The band edge of a layered potential

(a) A particle on the line has H = −d²/dx² + V (ħ²/2m = 1). V is periodic, and each period has layers of widths w = (1/2, 1/2, 1/4, 1/2, 1/2) and heights h = (0, 2, 1, 6, 8). Enclose the bottom E₀ of the spectrum.
(b) As in (a), with h = (0, 2, 3, 6, 8).
(c) As in (a), with h = (0, 2, 8, 6, 8).

Bounds are rounded outwards (lower ones down, upper ones up), the free gap is rounded down, and the rank-one test's sum is rounded up. Percentages come from the rounded numbers as printed.

(a) The bottom belongs to a periodic function, and H ≥ V + W′ − W² for any W. The mean of V is μ = (1 + 1/4 + 3 + 4)/(9/4) = 11/3, an upper bound. With W′ = μ − V, W passes the interfaces at 0, 11/6, 8/3, 10/3, 13/6, 0 plus a constant, so centring it gives E₀ ≥ 11/3 − (5/3)² = 8/9 > 0.888.

On one period −d²/dx² ≥ Δ(1 − |1⟩⟨1|), with Δ ≤ 4π²/(Σw)², the free gap, and |1⟩ the normalized constant. By Cauchy–Schwarz, H ≥ E if E < Δ and Σw/(h + Δ − E) ≤ Σw/Δ. Here 64π²/81 > 15/2 = Δ, and E = 5/2 passes the rank-one test: 1/10 + 1/14 + 1/24 + 1/22 + 1/26 ≤ 0.2971 ≤ 3/10. So E₀ ≥ 5/2 = 2.5.

For an upper bound let g be periodic with mean zero and g″ = V − μ, so that ∫Vg = −∫g′². At depth t in each layer, the first-order correction is
  g = −5/72 + 17t/9 − 11t²/6: ∫g′² = 397/648, ∫g² = 3241/77760
  g = 5/12 + t/18 − 5t²/6: ∫g′² = 61/648, ∫g² = 1037/15552
  g = 17/72 − 7t/9 − 4t²/3: ∫g′² = 103/324, ∫g² = 1463/311040
  g = −1/24 − 13t/9 + 7t²/6: ∫g′² = 277/648, ∫g² = 4249/77760
  g = −17/36 − 5t/18 + 13t²/6: ∫g′² = 337/648, ∫g² = 5659/77760
In all ∫g′² = 71/36, ∫g² = 8311/34560 and ∫(V − μ)g² = 539/3240. So 1 + (4/5)g gives E₀ ≤ 11/3 + (−142/75 + 1078/10125)/(9/4 + 8311/54000) < 2.924.

So 2.500 ≤ E₀ ≤ 2.924, a gap of 56% of the depth below V's mean (0.753). Numerically (uncertified) E₀ ≈ 2.9133. On the same scale the lower bounds 0.888 and 2.500 miss it by 269% and 55%, and the upper bounds 3.667 and 2.924 by 100% and 1.4%.

(b) The mean of V is μ = (1 + 3/4 + 3 + 4)/(9/4) = 35/9, an upper bound. With W′ = μ − V, W passes the interfaces at 0, 35/18, 26/9, 28/9, 37/18, 0 plus a constant, so centring it gives E₀ ≥ 35/9 − (14/9)² = 119/81 > 1.469.

Here 64π²/81 > 15/2 = Δ, and E = 11/4 passes the rank-one test: 2/19 + 2/27 + 1/31 + 2/43 + 2/51 ≤ 0.2974 ≤ 3/10. So E₀ ≥ 11/4 = 2.75.

At depth t in each layer, the first-order correction is
  g = −5/216 + 17t/9 − 35t²/18: ∫g′² = 1123/1944, ∫g² = 787/15552
  g = 47/108 − t/18 − 17t²/18: ∫g′² = 343/1944, ∫g² = 4801/77760
  g = 37/216 − t − 4t²/9: ∫g′² = 301/972, ∫g² = 607/311040
  g = −23/216 − 11t/9 + 19t²/18: ∫g′² = 559/1944, ∫g² = 4489/77760
  g = −49/108 − t/6 + 37t²/18: ∫g′² = 1063/1944, ∫g² = 4741/77760
In all ∫g′² = 205/108, ∫g² = 24157/103680 and ∫(V − μ)g² = 1673/29160. So 1 + g gives E₀ ≤ 35/9 + (−205/108 + 1673/29160)/(9/4 + 24157/103680) < 3.148.

So 2.750 ≤ E₀ ≤ 3.148, a gap of 52% of the depth below V's mean (0.763). Numerically (uncertified) E₀ ≈ 3.1256. On the same scale the lower bounds 1.469 and 2.750 miss it by 217% and 49%, and the upper bounds 3.889 and 3.148 by 100% and 2.9%.

(c) The mean of V is μ = (1 + 2 + 3 + 4)/(9/4) = 40/9, an upper bound. With W′ = μ − V, W passes the interfaces at 0, 20/9, 31/9, 23/9, 16/9, 0 plus a constant, so centring it gives E₀ ≥ 40/9 − (31/18)² = 479/324 > 1.478.

Here 64π²/81 > 15/2 = Δ, and E = 3 passes the rank-one test: 1/9 + 1/13 + 1/50 + 1/21 + 1/25 ≤ 0.2957 ≤ 3/10. So E₀ ≥ 3.

At depth t in each layer, the first-order correction is
  g = 5/54 + 17t/9 − 20t²/9: ∫g′² = 247/486, ∫g² = 77/972
  g = 13/27 − t/3 − 11t²/9: ∫g′² = 247/486, ∫g² = 1039/19440
  g = 1/108 − 14t/9 + 16t²/9: ∫g′² = 79/243, ∫g² = 553/77760
  g = −29/108 − 2t/3 + 7t²/9: ∫g′² = 31/486, ∫g² = 1351/19440
  g = −11/27 + t/9 + 16t²/9: ∫g′² = 307/486, ∫g² = 367/9720
In all ∫g′² = 55/27, ∫g² = 6403/25920 and ∫(V − μ)g² = −784/3645. So 1 + g gives E₀ ≤ 40/9 + (−55/27 − 784/3645)/(9/4 + 6403/25920) < 3.543.

So 3.000 ≤ E₀ ≤ 3.543, a gap of 60% of the depth below V's mean (0.910). Numerically (uncertified) E₀ ≈ 3.5346. On the same scale the lower bounds 1.478 and 3.000 miss it by 226% and 59%, and the upper bounds 4.445 and 3.543 by 100% and 0.92%.